A quantum Hall bilayer at total filling 1 of the n = 3 Landau level, with bare Coulomb repulsion

Spin-polarized electrons, half in each of two infinite planes, are confined to the n = 3 Landau level, at total filling ν = 1, with no tunnelling. Lengths are in magnetic lengths ℓ, and energies in e²/ℓ. The pair potential is v(r) = 1/r, with transform v̂(k) = 2π/k. The level's form factor is F = 1 − (3/2)x + (3/8)x² − (1/48)x³, with x = k². Between the layers it is v_o = v(√(r² + d²)), for separations d = 0.3, 0.6 and 3. We bound ε, the least interaction energy per particle less the uniform mean field, in this projected model.

Bounds are rounded outwards: lower ones and their terms down, and upper ones (the trial states' energies) up. Gaps and percentages come from the printed numbers.

A particle has on average aₘ ≥ 0 partners of relative angular momentum m in its own layer, and bₘ ≥ 0 in the other. The guiding centres Rⱼ have three nonnegative structure factors s = ⟨|Σⱼσⱼ exp(ik·Rⱼ)|²⟩/N, averaged over angles. In s₊, σ = 1 and the mean density's peak is removed; in s₋, σ = ±1 by layer; and in sₓ, σ flips the layer. With [f] = ∫s f exp(−x/2) dx, x = k² and Laguerre's Lₘ(x),

aₘ = 1 − 2(−1)ᵐ + ([Lₘ]₊ + [Lₘ]₋)/2, bₘ = 1 + ([Lₘ]₊ − [Lₘ]₋)/2, [Lₘ]ₓ = (−1)ᵐ(2 − bₘ).

The last relation holds because swapping a pair's labels is, by the statistics, swapping its positions. Likewise aₘ = 0 for even m. With U_± = F²(v̂ ± v̂_o)/(8π), ε = ε₀ + ([U₊]₊ + [U₋]₋)/2, where ε₀ = −½∫(U₊ + U₋) exp(−x/2) dx = −0.35984, rounded down. Since s ≥ 0, any W ≤ U has [W] ≤ [U], and any Y ≥ 0 has [Y] ≥ 0. A certificate is a W whose moment the constraints bound from below. Interval arithmetic proves each inequality for all x > 0.

d = 0.3.
W₊ = 0.0143L₀ + 0.0087L₂ + 0.008L₄ + 0.0007L₅ + 0.0138L₆ + 0.00095L₇ = 0.04645 − 0.14235x + 0.29065x²/2 − 0.34825x³/6 + 0.25175x⁴/24 − 0.10345x⁵/120 + 0.02045x⁶/720 − 0.00095x⁷/5040 ≤ U₊
W₋ = 0.0142L₀ + 0.0086L₂ + 0.0079L₄ + 0.0007L₅ + 0.0136L₆ + 0.00095L₇ = 0.04595 − 0.14055x + 0.28695x²/2 − 0.34385x³/6 + 0.24865x⁴/24 − 0.10225x⁵/120 + 0.02025x⁶/720 − 0.00095x⁷/5040 ≤ U₋
Y = 0.0001L₀ ≥ 0

x | 0.5 | 0.9 | 2.3 | 5 | 8 | 13.4
U₊ | 0.0744 | 0.0017 | 0.1396 | 0.0124 | 0.6872 | 0.3261
W₊ | 0.0050 | 0.0001 | 0.0238 | 0.0037 | 0.2580 | 0.1383
U₋ | 0.0079 | 0.0002 | 0.0312 | 0.0040 | 0.2752 | 0.1630
W₋ | 0.0050 | 0.0002 | 0.0236 | 0.0038 | 0.2548 | 0.1419
Y | 0.0001 | 0.0001 | 0.0001 | 0.0001 | 0.0001 | 0.0001

So [W₊]₊ + [W₋]₋ − [Y]ₓ = 0.1714 − 0.0929ν + 0.0002b₀ + 0.0001b₂ + 0.0001b₄ + 0.0014a₅ + 0.0002b₆ + 0.0019a₇, and ε ≥ −0.35984 + 0.03925 = −0.32059.

d = 0.6.
W₊ = 0.0185L₀ + 0.0115L₂ + 0.01L₄ + 0.0015L₅ + 0.0175L₆ + 0.002L₇ = 0.061 − 0.1895x + 0.391x²/2 − 0.475x³/6 + 0.35x⁴/24 − 0.1485x⁵/120 + 0.0315x⁶/720 − 0.002x⁷/5040 ≤ U₊
W₋ = W₊ ≤ U₋

x | 0.5 | 0.9 | 2.2 | 4.9 | 8.1 | 13.3
U₊ | 0.0681 | 0.0016 | 0.1188 | 0.0059 | 0.5888 | 0.2024
W₊ | 0.0061 | −0.00005 | 0.0301 | 0.0025 | 0.3564 | 0.1302
U₋ | 0.0142 | 0.0004 | 0.0496 | 0.0034 | 0.4081 | 0.1616

So [W₊]₊ + [W₋]₋ = 0.216 − 0.122ν + 0.003a₅ + 0.004a₇, and ε ≥ −0.35984 + 0.04700 = −0.31284.

d = 3.
W₊ = 0.0203L₀ + 0.01255L₂ + 0.01085L₄ + 0.0015L₅ + 0.01885L₆ + 0.0022L₇ = 0.06625 − 0.2045x + 0.4216x²/2 − 0.5124x³/6 + 0.3781x⁴/24 − 0.1608x⁵/120 + 0.03425x⁶/720 − 0.0022x⁷/5040 ≤ U₊
W₋ = 0.0204L₀ + 0.01255L₂ + 0.01085L₄ + 0.0015L₅ + 0.01885L₆ + 0.0022L₇ = 0.06635 − 0.2045x + 0.4216x²/2 − 0.5124x³/6 + 0.3781x⁴/24 − 0.1608x⁵/120 + 0.03425x⁶/720 − 0.0022x⁷/5040 ≤ U₋
Y = 0.0001L₀ ≥ 0

x | 0.5 | 0.8 | 1.8 | 4.8 | 6.2 | 13.2
U₊ | 0.04608 | 0.00026 | 0.06977 | 0.00211 | 0.1328 | 0.1303
W₊ | 0.00697 | −0.00014 | 0.02474 | 0.00170 | 0.09923 | 0.1247
U₋ | 0.03621 | 0.00022 | 0.06732 | 0.00211 | 0.1327 | 0.1303
W₋ | 0.00707 | −0.00004 | 0.02484 | 0.00180 | 0.09933 | 0.1248
Y | 0.00010 | 0.00010 | 0.00010 | 0.00010 | 0.00010 | 0.00010

So [W₊]₊ + [W₋]₋ − [Y]ₓ = 0.2354 − 0.1325ν + 0.003a₅ + 0.0044a₇, and ε ≥ −0.35984 + 0.05145 = −0.30839.

Upper bounds come from Hartree–Fock states. In a coherent one every electron is in the layers' even superposition, and in a staggered one each layer has its own shifted copy of the pattern.

State | d = 0.3 | d = 0.6 | d = 3
coherent uniform occupation | −0.3110 | −0.2884 | −0.2366
staggered stripes | −0.2872 (period 13.9) | −0.2816 (period 8.1) | −0.2800 (period 7.2)
staggered triangular Wigner crystal | −0.2681 | −0.2674 | −0.2666
staggered square Wigner crystal | −0.2689 | −0.2665 | −0.2632
staggered square crystal of 2-particle bubbles | −0.2725 | −0.2687 | −0.2614

Optimized lower bounds follow, first from the pair constraints up to a given m, and last with one group of them left out.

Constraints | d = 0.3 | d = 0.6 | d = 3 | Time
s ≥ 0 alone | −0.3599 | −0.3599 | −0.3599 | –
m ≤ 1 | −0.3599 | −0.3599 | −0.3599 | 0.1 s
m ≤ 3 | −0.3599 | −0.3599 | −0.3599 | 0.1 s
m ≤ 5 | −0.3599 | −0.3599 | −0.3599 | 0.1 s
m ≤ 7 | −0.3203 | −0.3110 | −0.3080 | 0.3 s
m ≤ 11 | −0.3195 | −0.3098 | −0.3076 | 0.3 s
m ≤ 15 | −0.3194 | −0.3098 | −0.3075 | 0.5 s
m ≤ 19 | −0.3194 | −0.3097 | −0.3074 | 0.7 s
m ≤ 19 without the statistics' zeros | −0.3196 | −0.3104 | −0.3079 | –
m ≤ 18 without aₘ ≥ 0 | −0.3194 | −0.3098 | −0.3076 | –
m ≤ 19 without bₘ ≥ 0 | −0.3197 | −0.3101 | −0.3074 | –
m ≤ 19 without sₓ ≥ 0 | −0.3197 | −0.3098 | −0.3074 | –

With gaps relative to the best trial energy:
At d = 0.3, −0.3194 ≤ ε ≤ −0.3110 (2.7%).
At d = 0.6, −0.3097 ≤ ε ≤ −0.2884 (7.4%).
At d = 3, −0.3074 ≤ ε ≤ −0.2800 (9.8%), so the coherent uniform state (Halperin's 111) isn't the ground state.

The first amplitudes at the relaxations' optima are uncertified, and 0 means under 0.0005.

m | 0 | 1 | 2 | 3 | 4 | 5 | 6 | 7
pseudopotential Vₘ in a layer | 0.447 | 0.325 | 0.333 | 0.288 | 0.297 | 0.264 | 0.281 | 0.226
d = 0.3, Vₘ across | 0.405 | 0.320 | 0.309 | 0.282 | 0.275 | 0.257 | 0.249 | 0.221
d = 0.3, aₘ | 0 | 2.05 | 0 | 2.28 | 0 | 0.24 | 0 | 0.50
d = 0.3, bₘ | 0 | 1.95 | 0 | 1.72 | 0 | 3.76 | 0 | 3.50
d = 0.6, Vₘ across | 0.371 | 0.310 | 0.292 | 0.272 | 0.260 | 0.245 | 0.232 | 0.213
d = 0.6, aₘ | 0 | 1.53 | 0 | 3.18 | 0 | 0.01 | 0 | 0.02
d = 0.6, bₘ | 0.21 | 1.71 | 0.50 | 1.38 | 0.07 | 3.25 | 0 | 3.20
d = 3, Vₘ across | 0.220 | 0.208 | 0.198 | 0.189 | 0.181 | 0.173 | 0.166 | 0.160
d = 3, aₘ | 0 | 1.70 | 0 | 2.80 | 0 | 0.12 | 0 | 0
d = 3, bₘ | 0.35 | 1.02 | 0.87 | 1.98 | 0.47 | 2.00 | 0.80 | 2.34